Inner projections for two electrons on a 3-sphere, with screened Coulomb repulsion

Two electrons on the surface of a 3-sphere in ℝ⁴ have H = −½(∇₁² + ∇₂²) + V, with V = 8/(r + r³) along the chord r, for unit radius. E is the lowest level of symmetry ³P°, whose states are functions of r times z₁ − z₂.

Bounds are rounded outwards (lower ones down, upper ones up). Gaps come from the printed numbers.

Write the state as f(r) times the free state with orbital momenta 0 and 1. On f, H = 3/2 + K + V, and means ⟨…⟩ have the weight r⁴(4 − r²)^(1/2) on [0, 2]. Here Krᵏ = ¼k(k + 6) rᵏ − k(k + 3) rᵏ⁻², so Kr = −4/r + (7/4)r and Kr² = −10 + 4r². Its levels are 0, 4, 10, … ⟨Krᵏ⟩ = 0 and ⟨r⟩ = μ = (512/105)/π ≈ 1.552140 give ⟨r⁻¹⟩ = (7/16)μ, ⟨r²⟩ = 5/2, ⟨r³⟩ = (8/3)μ, ⟨r⁴⟩ = 7, ⟨r⁵⟩ = (256/33)μ, ⟨r⁶⟩ = 21 and ⟨r⁷⟩ = (10240/429)μ.

Schwarz's inequality gives V ≥ |g⟩⟨g|/⟨g²/V⟩ for any g. Choosing g = (K − ε)f makes this weaker repulsion solvable: it lifts as many of K's levels above ε as the quadratic form G = ⟨fg⟩ + ⟨g²/V⟩ has negative directions. Try f = 1 + 2r, with Kf = −8/r + (7/2)r and 1/V = (r + r³)/8:
⟨f²⟩ = ⟨1 + 4r + 4r²⟩ = 1 + 4μ + 10 = 11 + 4μ
⟨f Kf⟩ = ⟨−8/r − 16 + (7/2)r + 7r²⟩ = −(7/2)μ − 16 + (7/2)μ + 35/2 = 3/2
⟨(r + r³)f²⟩ = ⟨r + 4r² + 5r³ + 4r⁴ + 4r⁵⟩ = μ + 10 + (40/3)μ + 28 + (1024/33)μ = 38 + (499/11)μ
⟨(r + r³)f Kf⟩ = ⟨−8 − 16r − (9/2)r² − 9r³ + (7/2)r⁴ + 7r⁵⟩ = 21/4 + (472/33)μ
⟨(r + r³)(Kf)²⟩ = ⟨64/r + 8r − (175/4)r³ + (49/4)r⁵⟩ = 28μ + 8μ − (350/3)μ + (3136/33)μ = (158/11)μ.
So G ≈ 4.2868 − 24.071ε + 13.551ε², negative from 0.201 to 1.576. Hence E − 3/2 ≥ 1.575.

At ε = 1.589, one level must be lifted:
f = 1 + 12r + 0.82r²
g = −48/r − 9.789 + 1.932r + 1.97702r²
⟨fg⟩ ≈ ⟨−48/r − 585.789 − 154.896r + 17.134r² + 25.3085r³ + 1.62116r⁴⟩ ≈ −699.868
⟨g²/V⟩ ≈ ⟨288/r + 117.468 + 276.794r + 89.0157r² − 15.5776r³ − 27.4974r⁴ − 3.88311r⁵ + 0.954901r⁶ + 0.488576r⁷⟩ ≈ 699.640.
G ≈ −0.228 < 0, so E − 3/2 ≥ 1.589. Bazley's projection on 1, 2, 4, 8 and 16 of K's eigenfunctions gives 1.405, 1.574, 1.58924, 1.589743 and 1.5897676.

Building f from the first n of 1, r, r², …, with Rayleigh–Ritz in the same, encloses E − 3/2. Gaps are relative to V's shift of this level, about 1.59.
n | lower | upper | gap | time
2 | 1.5887 | 1.5903 | 0.10% | 40 ms
3 | 1.58946 | 1.58986 | 0.025% | 10 ms
4 | 1.589748 | 1.589773 | 0.0016% | 10 ms
6 | 1.58976927 | 1.58976942 | 9.4×10⁻⁶% | 30 ms
8 | 1.58976939792 | 1.58976939873 | 5.1×10⁻⁸% | 30 ms
So 3.08976939792 ≤ E ≤ 3.08976939873.